Handy–Bessis bounds for the potential 8/r³ − r + 0.25r² (three dimensions, ℓ = 1)

A particle in three dimensions has H = p² + V(r), with V = 8/r³ − r + 0.25r² and ħ = 2m = 1. Its angular momentum is ℓ = 1. Bound the lowest level of this sector, E₀.

Bounds, including derived ones, are rounded outwards (lower ones down, upper ones up). Widths and widening factors come from the printed numbers.

The reduced radial function u obeys −u″ + Uu = Eu, with U = 8r⁻³ + 2r⁻² − r + 0.25r², and vanishes at the origin faster than any power. The lowest state has no node, so μₜ = ∫rᵗu dr are the moments of a positive measure. For a test function h, (H − E)h = R with
  R = −h″ + (0.25r² − r + 2r⁻² + 8r⁻³ − E)h.
At E = E₀, ∫Ru dr = 0. Taking h = rᵗ for any integer t gives
  0.25μₜ₊₂ − μₜ₊₁ − Eμₜ − (t + 1)(t − 2)μₜ₋₂ + 8μₜ₋₃ = 0
With μ₀ = 1, in terms of E, μ₁, μ₋₁, μ₂ and μ₋₂,
  μ₋₃ = (4E + 4μ₁ − μ₂ − 8μ₋₂)/32
  μ₋₄ = (4 − μ₁ + 4Eμ₋₁)/32
  μ₃ = 4Eμ₁ − 8μ₋₁ + 4μ₂ − 32μ₋₂
  μ₋₅ = (2 − μ₁ + 8μ₋₁ + 4Eμ₋₁ + 8Eμ₋₂)/64

Their Hankel matrix must be positive, also when weighted by r. Where that fails, some h has R > 0, which the integral above forbids at E₀. At E = 0.2,
  h = 10r³ − 140r² + 670r − 1267 + 1183r⁻¹ − 500r⁻² + 100r⁻³ + r⁻⁴
  h″ = 60r − 280 + 2366r⁻³ − 3000r⁻⁴ + 1200r⁻⁵ + 20r⁻⁶
  R = 2.5r⁵ − 45r⁴ + 305.5r³ − 958.75r² + 1388.75r − 974.6 + 508.4r⁻¹ + 2826.25r⁻² − 10157r⁻³ + 11463.8r⁻⁴ − 5000r⁻⁵ + 782r⁻⁶ + 8r⁻⁷
R is positive for r > 0, with minimum 2.6 at r ≈ 3.14. As h > 0 too, the local energy E + R/h exceeds E, and E₀ > 0.2 (Barta).
The table has the best bounds found as more moments are used, each with an exactly checked h. Diagonalization guides the search for E. The interval's width is relative to the first excitation energy in this sector, E₁ − E₀ ≈ 1.56.

moments | matrix size | E₀ | width | seconds
r⁻⁴ to r² | 4 | ≥ −0.24 | — | 0.03
r⁻⁵ to r³ | 5 | ≥ −0.14 | — | 0.03
r⁻⁶ to r⁴ | 6 | ≥ −0.08 | — | 0.04
r⁻⁷ to r⁵ | 7 | [0.30, 25.62] | 16 | 0.1
r⁻⁸ to r⁶ | 8 | [0.34, 1.20] | 0.55 | 0.07
r⁻⁹ to r⁷ | 9 | [0.35, 0.70] | 0.22 | 0.09
r⁻¹¹ to r⁹ | 11 | [0.518, 0.62] | 0.065 | 0.1
r⁻¹³ to r¹¹ | 13 | [0.546, 0.565] | 0.012 | 0.2
r⁻¹⁵ to r¹³ | 15 | [0.5509, 0.5557] | 0.0031 | 0.2
r⁻¹⁷ to r¹⁵ | 17 | [0.55436, 0.5556] | 7.9×10⁻⁴ | 0.3
r⁻²¹ to r¹⁹ | 21 | [0.554605, 0.554638] | 2.1×10⁻⁵ | 0.7

With moments from r⁻¹¹ to r⁹: leaving out the matrix weighted by r widens the interval to [0.46, 0.80], by a factor of 3.3.

E₀ is concave in the coefficient of r² in V, with slope ⟨r²⟩. The same method gives E₀ ≥ 0.440327 at 0.24 and E₀ ≥ 0.665202 at 0.26. The chords to E₀ ≤ 0.554638 at 0.25 put ⟨r²⟩ in [11.05, 11.44], and diagonalization gives 11.24.

Let E* be the lowest level for ℓ = 2. With test functions h,
  R = −h″ + (0.25r² − r + 6r⁻² + 8r⁻³ − E)h
  0.25μₜ₊₂ − μₜ₊₁ − Eμₜ − (t + 2)(t − 3)μₜ₋₂ + 8μₜ₋₃ = 0
  μ₋₃ = (4E + 4μ₁ − μ₂ − 24μ₋₂)/32
  μ₋₄ = (8 − 4E − 6μ₁ + 8Eμ₋₁ + μ₂ + 24μ₋₂)/64
  μ₃ = 4Eμ₁ − 24μ₋₁ + 4μ₂ − 32μ₋₂
At E = 0.6,
  h = 4r³ − 60r² + 314r − 682 + 750r⁻¹ − 400r⁻² + 100r⁻³ + r⁻⁴
  h″ = 24r − 120 + 1500r⁻³ − 2400r⁻⁴ + 1200r⁻⁵ + 20r⁻⁶
  R = r⁵ − 19r⁴ + 136.1r³ − 448.5r² + 681.1r − 648.8 + 1379r⁻¹ − 1439.75r⁻² − 2517r⁻³ + 5999.4r⁻⁴ − 3800r⁻⁵ + 786r⁻⁶ + 8r⁻⁷
R is positive for r > 0, with minimum 0.88 at r ≈ 3.35. Also h > 0, so E* > 0.6.
Moments from r⁻²¹ to r¹⁹ put E* in [0.981371, 0.981419], and E* − E₀ in [0.426733, 0.426814].